Sturmian bounds for H₈⁷⁺ as a piece of the triangular lattice

Nuclei 1–8, each of charge 1, are fixed in the xy plane at (0,0), (0,2), (0,4), (1,1), (1,3), (2,0), (2,2) and (2,4), with x in units of 0.5 and y in units of 0.5√3. An electron in ℝ³, at distances r₁, …, r₈ from them, has H = −½Δ − 1/r₁ − … − 1/r₈ in atomic units. We enclose its ground energy E.

Bounds are rounded outwards (lower ones down, upper ones up), and the ratios Mv/v up for E's lower bound and down for its upper one. Gaps and percentages of −E come from the printed bounds.

The point group D₂h makes the sites within {1,3,6,8}, {2,7} and {4,5} equivalent. The table gives the distances Rᵢⱼ, the potential of the other charges Zⱼ, and ⟨H⟩ (rounded up) in each nucleus's own 1s orbital. Distances, overlaps and matrices are shown rounded, but used unrounded.
site | to 1 | to 2 | to 3 | to 4 | to 5 | to 6 | to 7 | to 8 | Σ Zⱼ/Rᵢⱼ | 1s energy
1 | 0 | 1.73 | 3.46 | 1 | 2.65 | 1 | 2 | 3.61 | 4.02 | −3.89
2 | 1.73 | 0 | 1.73 | 1 | 1 | 2 | 1 | 2 | 5.15 | −4.68
4 | 1 | 1 | 2.65 | 0 | 1.73 | 1 | 1 | 2.65 | 5.33 | −4.68
Site 2 gives E ≤ −4.68, and merging all 8 units of charge gives E ≥ −32.

In the inner product of −½Δ + k²/2, k/rᵢ = Σₙ Pᵢₙ/n, where Pᵢₙ projects on the n² Sturmians of shell n about site i (hydrogen orbitals, all with exponent k). So H ≥ −k²/2 exactly when K = Σ ZᵢPᵢₙ/n is at most k (Birman–Schwinger). Past shell N, replacing 1/n by 1/(N+1) raises K and gives a lower bound on E, while replacing it by 0 gives an upper bound. As Σₙ Pᵢₙ = 1, either leaves a finite matrix.

For N = 1, K ≤ 4 + ½Σ ZᵢPᵢ₁, and that sum's nonzero eigenvalues are those of Mᵢⱼ = S(Rᵢⱼ)Zⱼ, with the overlap S(R) = (1+kR)e^(−kR). For a positive v, the top one lies between the least and greatest (Mv)ᵢ/vᵢ (Collatz–Wielandt). At k = 4.7, S(1) = 0.052, S(1.73) = 0.0027, S(2) = 0.00086 and the rest are under 0.0005. Here are M, with its columns summed over equivalent sites, and a v:
M | 1,3,6,8 | 2,7 | 4,5 | v | Mv/v
1 | 1.052 | 0.004 | 0.052 | 1 | 1.108
2 | 0.007 | 1.052 | 0.104 | 1 | 1.163
4 | 0.104 | 0.104 | 1.003 | 1 | 1.211
So K ≤ 4 + 1.211/2 ≤ 4.7, and E ≥ −11.045.
For the upper bound, K ≥ Σ ZᵢPᵢ₁. At k = 2.2, S(1) = 0.355, S(1.73) = 0.106, S(2) = 0.066, S(2.65) = 0.020, S(3.46) = 0.0042 and S(3.61) = 0.0032. Here are M, with its columns summed over equivalent sites, and a v:
M | 1,3,6,8 | 2,7 | 4,5 | v | Mv/v
1 | 1.362 | 0.173 | 0.375 | 3 | 2.274
2 | 0.346 | 1.355 | 0.709 | 5 | 2.271
4 | 0.750 | 0.709 | 1.106 | 5 | 2.265
So K reaches 2.265 ≥ 2.2, and E ≤ −2.42.

More shells, with k tuned, give these bounds in interval arithmetic. Only functions invariant under D₂h are needed, as the ground state is positive.
N | functions | tail 8/(N+1) | lower | upper | gap/(−E) | time
1 | 3 | 4 | −10.6 | −2.4 | 141% | 30 ms
2 | 10 | 8/3 | −6.94 | −3.81 | 54% | 30 ms
3 | 24 | 2 | −6.15 | −4.73 | 24% | 30 ms
4 | 46 | 8/5 | −5.92 | −5.29 | 11% | 40 ms
6 | 124 | 8/7 | −5.826 | −5.733 | 1.6% | 50 ms
8 | 260 | 8/9 | −5.814 | −5.787 | 0.47% | 0.1 s
12 | 770 | 8/13 | −5.8083 | −5.8016 | 0.12% | 1.1 s
16 | 1704 | 8/17 | −5.8070 | −5.8039 | 0.053% | 5.2 s
From N = 8 to 16 the gap falls like N^−3.1. The upper bound passes site 2's −4.68 by N = 3. An uncertified Ritz calculation in 380 Gaussians gives −5.8058.

A cut only misprices the weight beyond it. Here, uncertified, are the N = 16 trial state's weights ⟨Pᵢₙ⟩ in percent, the Gaussians' ⟨1/rᵢ⟩ = −∂E/∂Zᵢ, and the same derivative of the N = 2 lower bound.
site | n=1 | 2 | 3 | 4 | 5 | 6 | n>6 | ⟨1/rᵢ⟩ | at N=2
1 | 2.7 | 10.4 | 22.2 | 26.9 | 20.4 | 9.9 | 7.5 | 0.608 | 1.08
2 | 30.4 | 41.8 | 21.8 | 4.2 | 0.9 | 0.3 | 0.6 | 1.27 | 1.58
4 | 24.5 | 31.9 | 26.3 | 11.3 | 3.5 | 1.2 | 1.3 | 1.13 | 1.53
So ⟨−½Δ⟩ ≈ −5.806 + 4×0.608 + 2×1.27 + 2×1.13 ≈ 1.4. Cutting only some sites from 12 shells to 2 drops the lower bound from −5.809 to −6.662 for {1,3,6,8} (15% of −E), −5.901 for {4,5} (1.6%) and −5.844 for {2,7} (0.60%).

Multiplying every length by t, at N = 12, with the nuclear repulsion U ≥ 18.53/t:
t | E | gap/(−E) | E + U at least
0.25 | [−14.6649, −14.6617] | 0.022% | 59.4
0.5 | [−9.5492, −9.5449] | 0.045% | 27.5
0.75 | [−7.1882, −7.1828] | 0.075% | 17.5
1 | [−5.8083, −5.8016] | 0.12% | 12.7
1.25 | [−4.8960, −4.8879] | 0.17% | 9.92
1.5 | [−4.2451, −4.2354] | 0.23% | 8.10
2 | [−3.375, −3.360] | 0.45% | 5.89
E rises with t (Lieb–Simon), so each row's lower bound holds out to the next, starting from −32 at t = 0. That keeps E + U above hydrogen's −0.5 for all t ≤ 2.